7 to 77 fermions held together by a Coulomb-plus-linear potential

N identical fermions move in the three-dimensional continuum at zero total momentum, with H = Σpᵢ²/2m + Σv(rᵢⱼ) over all pairs and v(r) = r − 0.5/r. Units are ħ = m = 1. They have three spin states. Bound the bottom E of the spectrum when these hold 3 + 2 + 2, 4 + 3 + 1, 6 + 6 + 4 or 35 + 22 + 20 particles.

Bounds are rounded outwards (lower ones down, upper ones up), with each boson energy in the summary rounded up. Gaps come from the printed numbers.

Pairs. At zero total momentum H is the sum over pairs of ap² + v with a = 2/N (Hall–Post), so an even pair is above that operator's lowest even level, and an odd pair above its lowest odd one. Even pairs outnumber odd ones by at most Σ(column − row) over the Young diagram whose columns are the spin populations.
Stars. H is also half the sum, over each choice of a central particle, of the others moving independently around it in ap² + v with a = 1/(N − 1) (Lévy-Leblond). They must fill its levels by Pauli's rule. Let Fₙ be the sum of the lowest n states; labels such as 1p count the levels within a partial wave. A spin state with n particles then contributes [(N − n)Fₙ + nFₙ₋₁]/2.
Upper bounds come from determinants of oscillator orbitals, the lowest being exp(−r²/2s), filled in the order x, y, z, xx, xy, xz, yy, …. With Q quanta, their internal kinetic energy is (Q + (3/2)(N − 1))/2s, and their potential energy is a sum of Talmi integrals Iₖ, the means of v in the densities r²ᵏ exp(−r²/2s). As v is concave in r², any tangent α + λr² lies above it, and that solvable problem bounds E from the same side (envelope theory).

N = 3 + 2 + 2. At a = 2/7 the even and odd levels are at least 0.812 and 1.804. The diagram gives 1, so at least 10 of the 21 pairs are odd, and E ≥ 11 × 0.812 + 10 × 1.804 ≥ 26.97. At a = 1/6 the lowest states are at or above 0.357 (1s) and 1.348 (1p ×3), so E ≥ 2 F₃ + 6.5 F₂ + 2 F₁ = 2 × 3.053 + 6.5 × 1.705 + 2 × 0.357 ≥ 17.90. The determinant has Q = 4 and ⟨H⟩ = 6.5/s + (39/4)I₀ + (17/2)I₁ + (11/4)I₂. At s = 0.364, I₀, I₁, … ≈ 0.3015, 0.8429, 1.188, so ⟨H⟩ ≈ 17.86 + 13.37 and E ≤ 31.23. The tangent at r = 1.27 has α ≈ 0.04445 and λ ≈ 0.5157, so E ≤ 21α + 13√(14λ) ≤ 35.87.

N = 4 + 3 + 1. At a = 1/4 the even and odd levels are at least 0.701 and 1.687. The diagram gives −4, so at least 16 of the 28 pairs are odd, and E ≥ 12 × 0.701 + 16 × 1.687 ≥ 35.40. At a = 1/7 the lowest states are at or above 0.220 (1s) and 1.224 (1p ×3), so E ≥ 2 F₄ + 4.5 F₃ + 1.5 F₂ + 3.5 F₁ = 2 × 3.892 + 4.5 × 2.668 + 1.5 × 1.444 + 3.5 × 0.220 ≥ 22.72. The determinant has Q = 5 and ⟨H⟩ = 7.75/s + (21/2)I₀ + 15I₁ + (5/2)I₂. At s = 0.331, I₀, I₁, … ≈ 0.2247, 0.7618, 1.099, so ⟨H⟩ ≈ 23.414 + 16.534 and E ≤ 39.95. The tangent at r = 1.22 has α ≈ −0.004754 and λ ≈ 0.5475, so E ≤ 28α + 15.5√(16λ) ≤ 45.75.

N = 6 + 6 + 4. At a = 1/8 the even and odd levels are at least 0.097 and 1.119. The diagram gives −22, so at least 71 of the 120 pairs are odd, and E ≥ 49 × 0.097 + 71 × 1.119 ≥ 84.2. At a = 1/15 the lowest states are at or above −0.576 (1s), 0.633 (1p ×3), 0.828 (2s) and 1.204 (1d ×5), so E ≥ 10 F₆ + 6 F₅ + 6 F₄ + 2 F₃ = 10 × 3.355 + 6 × 2.151 + 6 × 1.323 + 2 × 0.690 ≥ 55.7. The determinant has Q = 17 and ⟨H⟩ = 19.75/s + (2185/64)I₀ + (931/16)I₁ + (267/32)I₂ + (259/16)I₃ + (201/64)I₄. At s = 0.205, I₀, I₁, … ≈ −0.1586, 0.3759, 0.6861, 0.9184, 1.110, so ⟨H⟩ ≈ 96.34 + 40.54 and E ≤ 136.9. The tangent at r = 1.06 has α ≈ −0.1775 and λ ≈ 0.6816, so E ≤ 120α + 39.5√(32λ) ≤ 163.2.

N = 35 + 22 + 20. At a = 2/77 the even and odd levels are at least −2.254 and −0.156. The diagram gives −954, so at least 1940 of the 2926 pairs are odd, and E ≥ 986 × (−2.254) + 1940 × (−0.156) ≥ −2526. At a = 1/76 the lowest states are at or above −4.672 (1s), −0.939 (1p ×3), −0.888 (2s), −0.061 (1d ×5), 0.026 (2p ×3), 0.076 (3s), 0.393 (1f ×7), 0.496 (2d ×5), 0.578 (3p ×3), 0.627 (4s) and 0.712 (1g ×9), so E ≥ 21 F₃₅ + 17.5 F₃₄ + 27.5 F₂₂ + 11 F₂₁ + 28.5 F₂₀ + 10 F₁₉ = 21 × 2.624 + 17.5 × 1.912 + 27.5 × (−5.281) + 11 × (−5.777) + 28.5 × (−6.170) + 10 × (−6.563) ≥ −362. The determinant has Q = 203 and ⟨H⟩ = 158.5/s + ⟨V⟩. At s = 0.0689, ⟨H⟩ ≈ 2300.4 − 458.8 and E ≤ 1842. The tangent at r = 0.797 has α ≈ −0.5425 and λ ≈ 1.121, so E ≤ 2926α + 317√(154λ) ≤ 2578.

Summary. The first bound puts every pair in the even level. The gap is between the best lower bound and the upper one, relative to the trial state's kinetic energy.
N | no Pauli rule | parity | stars | upper bound | gap
3 + 2 + 2 | 17.05 | 26.97 | 17.90 | 31.23 | 24% (parity)
4 + 3 + 1 | 19.62 | 35.40 | 22.72 | 39.95 | 19% (parity)
6 + 6 + 4 | 11.6 | 84.2 | 55.7 | 136.9 | 55% (parity)
35 + 22 + 20 | −6596 | −2526 | −362 | 1842 | 96% (stars)
Subtracting the energy of a Gaussian state of as many bosons proves that antisymmetry costs at least 26.97 − 17.96 = 9.01 for N = 7, 35.40 − 20.96 = 14.44 for N = 8, 84.2 − 21.5 = 62.7 for N = 16 and −362 + 5528 = 5166 for N = 77.